The spectral gap from a supersymmetric partner

(a) On the line let W = 3x³/2 + x/4 and H₋ = −d²/dx² + W² − W′. Its gap Δ is the slowest relaxation rate of the diffusion dX = −2W(X)dt + √2·dB. Bound Δ.
(b) As in (a), with W = 3x³/2 + 2x.

Bounds are rounded outwards (lower ones down, upper ones up). Percentages come from the rounded numbers as printed.

(a) With Q = d/dx + W, H₋ = Q†Q annihilates the normalizable exp(−∫W). QQ† has the same spectrum without that zero, so Δ is the lowest level of H = QQ† = −d²/dx² + V, with V = W² + W′. V and its ground state are even, so only x > 0 is written. For x > 0, V = 9x⁶/4 + 3x⁴/4 + 73x²/16 + 1/4.

As H = H₋ + 2W′ and
  2W′ − 1/2 = 9x² ≥ 0
the Bakry–Émery bound is Δ ≥ 1/2 = 0.5.

For real w(x), integrating ‖ψ′ + wψ‖² by parts gives H = A†A + U, with A = d/dx + w and U = V + w′ − w² (w(0) = 0 leaves no boundary term). As A†A ≥ 0, Δ ≥ inf U, and a number lies under U if the difference can be written with no negative term.

With w = ax, U = 9x⁶/4 + 3x⁴/4 + (73/16 − a²)x² + a + 1/4, and inf U is largest near a = 2.28. For w = 7x/3,
  w′ = 7/3 and w² = 49x²/9
  U = 9x⁶/4 + 3x⁴/4 − 127x²/144 + 31/12
  U − 29/12 = 9x⁶/4 + 3x⁴/4 − 127x²/144 + 1/6 = (x² − 1/3)²(9x²/4 + 5/4) + (x² − 1/6)² + 5x²/144 ≥ 0
so Δ ≥ 29/12 > 2.416.

With w = bx³ + ax, U = (9/4 − b²)x⁶ + (3/4 − 2ab)x⁴ + (−a² + 3b + 73/16)x² + a + 1/4, and inf U is largest near a = 2.40 and b = 0.592. For w = 3x³/5 + 12x/5,
  w′ = 9x²/5 + 12/5 and w² = 9x⁶/25 + 72x⁴/25 + 144x²/25
  U = 189x⁶/100 − 213x⁴/100 + 241x²/400 + 53/20
  U − 53/20 = 189x⁶/100 − 213x⁴/100 + 241x²/400 = (189/100)x²(x² − 71/126)² + x²/420 ≥ 0
so Δ ≥ 53/20 = 2.65.

No orthogonality is needed for an upper bound on the partner. Take ψ = (1 + 4x²/5)φ with φ = e^(−2x²), so that ψ′/φ = −16x³/5 − 12x/5. Averaging over the normalized φ², ⟨xⁿ⁺²⟩/⟨xⁿ⟩ = (n + 1)/8, so ⟨x²⟩ = 1/8, ⟨x⁴⟩ = 3/64, ⟨x⁶⟩ = 15/512, ⟨x⁸⟩ = 105/4096 and ⟨x¹⁰⟩ = 945/32768. Then
  norm = ⟨16x⁴/25 + 8x²/5 + 1⟩ = 3/100 + 1/5 + 1 = 123/100
  kinetic = ⟨256x⁶/25 + 384x⁴/25 + 144x²/25⟩ = 3/10 + 18/25 + 18/25 = 87/50
  potential = ⟨36x¹⁰/25 + 102x⁸/25 + 637x⁶/100 + 821x⁴/100 + 397x²/80 + 1/4⟩ = 1701/40960 + 1071/10240 + 1911/10240 + 2463/6400 + 397/640 + 1/4 = 325201/204800
and Δ ≤ (87/50 + 325201/204800)/(123/100) < 2.706.

So 2.650 ≤ Δ ≤ 2.706, a gap of 2.1% of Δ itself. Numerically (uncertified) Δ ≈ 2.7012. On the same scale the lower bounds 0.500, 2.416 and 2.650 miss it by 81%, 11% and 1.9%, and the upper by 0.18%.

(b) For x > 0, V = 9x⁶/4 + 6x⁴ + 17x²/2 + 2.

As H = H₋ + 2W′ and
  2W′ − 4 = 9x² ≥ 0
the Bakry–Émery bound is Δ ≥ 4.

With w = ax, U = 9x⁶/4 + 6x⁴ + (17/2 − a²)x² + a + 2, and inf U is largest near a = 3.24. For w = 10x/3,
  w′ = 10/3 and w² = 100x²/9
  U = 9x⁶/4 + 6x⁴ − 47x²/18 + 16/3
  U − 253/50 = 9x⁶/4 + 6x⁴ − 47x²/18 + 41/150 = (x² − 1/5)²(9x²/4 + 41/6) + x⁴/15 + 29x²/900 ≥ 0
so Δ ≥ 253/50 = 5.06.

With w = bx³ + ax, U = (9/4 − b²)x⁶ + (6 − 2ab)x⁴ + (−a² + 3b + 17/2)x² + a + 2, and inf U is largest near a = 3.38 and b = 1.03. For w = 21x³/20 + 27x/8,
  w′ = 63x²/20 + 27/8 and w² = 441x⁶/400 + 567x⁴/80 + 729x²/64
  U = 459x⁶/400 − 87x⁴/80 + 83x²/320 + 43/8
  U − 43/8 = 459x⁶/400 − 87x⁴/80 + 83x²/320 = (459/400)x²(x² − 145/306)² + 7x²/4080 ≥ 0
so Δ ≥ 43/8 = 5.375.

Take ψ = (1 + x²)φ with φ = e^(−21x²/8), so that ψ′/φ = −21x³/4 − 13x/4. Averaging over the normalized φ², ⟨xⁿ⁺²⟩/⟨xⁿ⟩ = 2(n + 1)/21, so ⟨x²⟩ = 2/21, ⟨x⁴⟩ = 4/147, ⟨x⁶⟩ = 40/3087, ⟨x⁸⟩ = 80/9261 and ⟨x¹⁰⟩ = 160/21609. Then
  norm = ⟨x⁴ + 2x² + 1⟩ = 4/147 + 4/21 + 1 = 179/147
  kinetic = ⟨441x⁶/16 + 273x⁴/8 + 169x²/16⟩ = 5/14 + 13/14 + 169/168 = 55/24
  potential = ⟨9x¹⁰/4 + 21x⁸/2 + 91x⁶/4 + 25x⁴ + 25x²/2 + 2⟩ = 40/2401 + 40/441 + 130/441 + 100/147 + 25/21 + 2 = 92333/21609
and Δ ≤ (55/24 + 92333/21609)/(179/147) < 5.3911.

So 5.3750 ≤ Δ ≤ 5.3911, a gap of 0.30% of Δ itself. Numerically (uncertified) Δ ≈ 5.38906. On the same scale the lower bounds 4.0000, 5.0600 and 5.3750 miss it by 26%, 6.1% and 0.26%, and the upper by 0.038%.